Single positivity conditions for spinless fermions on a graph of five sites and five bonds

The c are fermion operators, and n = c†c. There are N particles. Enclose the lowest eigenvalue E₀ of
  H = 2n₁n₂ + 2n₂n₃ + 4n₂n₄ + 2n₂n₅ + 4n₄n₅ − (c†₁c₂ + c†₂c₃ − c†₂c₄ + c†₂c₅ + c†₄c₅ + h.c.); N = 3

Bounds are rounded outwards (lower ones down, upper ones up). Percentages come from the rounded numbers as printed.

H is unchanged by complex conjugation and the site permutation (1 3). Average the ground state over the group that these generate, and write ≃ between operators that then have equal means. Then H ≃ −4c†₁c₂ + 2c†₂c₄ − 2c†₂c₅ − 2c†₄c₅ + 4n₁n₂ + 4n₂n₄ + 2n₂n₅ + 4n₄n₅. The aim is to write this as a constant plus positive multiples of operators P with ⟨P⟩ ≥ 0. Below, |A|² is A†A. The standard conditions D, Q and G are A†A for A made of cc, c†c† and c†c, while T1 and T2 are A†A + AA† for ccc and c†cc.

With inequalities on single sites and bonds, the operators are
  P₁ = Σn − 3 ≃ −3 + 2n₁ + n₂ + n₄ + n₅ (mean 0)
  P₂ = (1 − n₁)(1 − n₂) = 1 − n₁ − n₂ + n₁n₂ (Q)
  P₃ = |n₁(1 − n₂) − c†₁c₂|² = n₁ + n₂ − 2n₁n₂ − (c†₁c₂ + h.c.) ≃ n₁ + n₂ − 2c†₁c₂ − 2n₁n₂
  P₄ = |n₁(1 − n₂) − 2c†₁c₂|² = n₁ + 4n₂ − 5n₁n₂ − (2c†₁c₂ + h.c.) ≃ n₁ + 4n₂ − 4c†₁c₂ − 5n₁n₂
  P₅ = n₂n₄ (D)
  P₆ = |n₂(1 − n₄) + c†₂c₄|² = n₂ + n₄ − 2n₂n₄ + (c†₂c₄ + h.c.) ≃ n₂ + n₄ + 2c†₂c₄ − 2n₂n₄
  P₇ = n₂n₅ (D)
  P₈ = |n₂(1 − n₅) − c†₂c₅|² = n₂ + n₅ − 2n₂n₅ − (c†₂c₅ + h.c.) ≃ n₂ + n₅ − 2c†₂c₅ − 2n₂n₅
  P₉ = n₄n₅ (D)
  P₁₀ = (1 − n₄)(1 − n₅) = 1 − n₄ − n₅ + n₄n₅ (Q)
  P₁₁ = |n₄(1 − n₅) − c†₄c₅|² = n₄ + n₅ − 2n₄n₅ − (c†₄c₅ + h.c.) ≃ n₄ + n₅ − 2c†₄c₅ − 2n₄n₅
Then 2H ≃ 7P₁ + 17P₂ + 2P₃ + P₄ + 12P₅ + 2P₆ + 8P₇ + 2P₈ + P₉ + 11P₁₀ + 2P₁₁ − 7, so E₀ ≥ −7/2 = −3.5.

Allowing triangles too, the new operators are
  P₁₂ = n₁n₂ (D)
  P₁₃ = |n₁(1 − n₂) − 3c†₁c₂|² = n₁ + 9n₂ − 10n₁n₂ − (3c†₁c₂ + h.c.) ≃ n₁ + 9n₂ − 6c†₁c₂ − 10n₁n₂
  P₁₄ = |c₂ + c₄ − c₅|² = n₂ + n₄ + n₅ + (c†₂c₄ − c†₂c₅ − c†₄c₅ + h.c.) ≃ n₂ + n₄ + n₅ + 2c†₂c₄ − 2c†₂c₅ − 2c†₄c₅
  P₁₅ = n₂n₄n₅ + (1 − n₂)(1 − n₄)(1 − n₅) = 1 − n₂ − n₄ − n₅ + n₂n₄ + n₂n₅ + n₄n₅ (T1)
Then 7H ≃ 21P₁ + 48P₂ + 4P₄ + 14P₅ + 14P₁₀ + 20P₁₂ + 2P₁₃ + 7P₁₄ + 14P₁₅ − 13, so E₀ ≥ −13/7 ≥ −1.8572.

Allowing sums of pairs on triangles too, the new operators are
  P₁₆ = n₂(1 − n₅) = n₂ − n₂n₅ (G)
  P₁₇ = |c†₂c†₄ + c†₂c†₅ − 2c†₄c†₅|² = 6 − 2n₂ − 5n₄ − 5n₅ + n₂n₄ + n₂n₅ + 4n₄n₅ + (2c†₂c₄ − 2c†₂c₅ − c†₄c₅ + n₂c†₄c₅ + 2n₄c†₂c₅ − 2n₅c†₂c₄ + h.c.) ≃ 6 − 2n₂ − 5n₄ − 5n₅ + 4c†₂c₄ − 4c†₂c₅ − 2c†₄c₅ + n₂n₄ + n₂n₅ + 4n₄n₅ + 2n₂c†₄c₅ + 4n₄c†₂c₅ − 4n₅c†₂c₄ (Q)
  P₁₈ = |2c₄c₂ + c₅c₂ + 2c₅c₄|² = 4n₂n₄ + n₂n₅ + 4n₄n₅ + (2n₂c†₄c₅ − 4n₄c†₂c₅ + 2n₅c†₂c₄ + h.c.) ≃ 4n₂n₄ + n₂n₅ + 4n₄n₅ + 4n₂c†₄c₅ − 8n₄c†₂c₅ + 4n₅c†₂c₄ (D)
  P₁₉ = |2c₄c₂ − c₅c₂ + c₅c₄|² = 4n₂n₄ + n₂n₅ + n₄n₅ − (2n₂c†₄c₅ + 2n₄c†₂c₅ + n₅c†₂c₄ + h.c.) ≃ 4n₂n₄ + n₂n₅ + n₄n₅ − 4n₂c†₄c₅ − 4n₄c†₂c₅ − 2n₅c†₂c₄ (D)
  P₂₀ = |2c†₂c†₄ + 2c†₂c†₅ − c†₄c†₅|² = 9 − 8n₂ − 5n₄ − 5n₅ + 4n₂n₄ + 4n₂n₅ + n₄n₅ + (2c†₂c₄ − 2c†₂c₅ − 4c†₄c₅ + 4n₂c†₄c₅ + 2n₄c†₂c₅ − 2n₅c†₂c₄ + h.c.) ≃ 9 − 8n₂ − 5n₄ − 5n₅ + 4c†₂c₄ − 4c†₂c₅ − 8c†₄c₅ + 4n₂n₄ + 4n₂n₅ + n₄n₅ + 8n₂c†₄c₅ + 4n₄c†₂c₅ − 4n₅c†₂c₄ (Q)
  P₂₁ = |2c₄c₂ − 2c₅c₂ − c₅c₄|² = 4n₂n₄ + 4n₂n₅ + n₄n₅ − (4n₂c†₄c₅ − 2n₄c†₂c₅ − 2n₅c†₂c₄ + h.c.) ≃ 4n₂n₄ + 4n₂n₅ + n₄n₅ − 8n₂c†₄c₅ + 4n₄c†₂c₅ + 4n₅c†₂c₄ (D)
Then 66H ≃ 219P₁ + 489P₂ + 21P₄ + 60P₁₀ + 6P₁₁ + 180P₁₂ + 30P₁₃ + 36P₁₆ + 24P₁₇ + 20P₁₈ + 12P₁₉ + 9P₂₀ + 19P₂₁ − 117, so E₀ ≥ −39/22 ≥ −1.7728.

For an upper bound, take the product (unnormalized; a ket lists its sites' occupations, and its own creation operators stand in the order of those sites):
  |110⟩ + 5|101⟩ + |011⟩ on sites 1, 2 and 3, with ⟨c†₁c₂⟩ = ⟨c†₂c₃⟩ = 5/27, ⟨n₁n₂⟩ = ⟨n₂n₃⟩ = 1/27, ⟨n₂⟩ = 2/27
  |10⟩ + |01⟩ on sites 4 and 5, with ⟨c†₄c₅⟩ = ⟨n₄⟩ = ⟨n₅⟩ = 1/2, ⟨n₄n₅⟩ = 0
The blocks are created one after another. Between two of them, hopping has mean 0, and densities are independent. This gives −4·(5/27) − 2·(1/2) = −47/27 from the hopping and 4·(1/27) + 6·(2/27)·(1/2) = 10/27 from the interaction. So ⟨H⟩ = −37/27 ≤ −1.3703.

Hence −1.7728 ≤ E₀ ≤ −1.3703, a gap of 23% of the energy that the trial state gains by hopping (1.741). Numerically (uncertified) E₀ ≈ −1.4095, so the lower bound has 90% of the slack.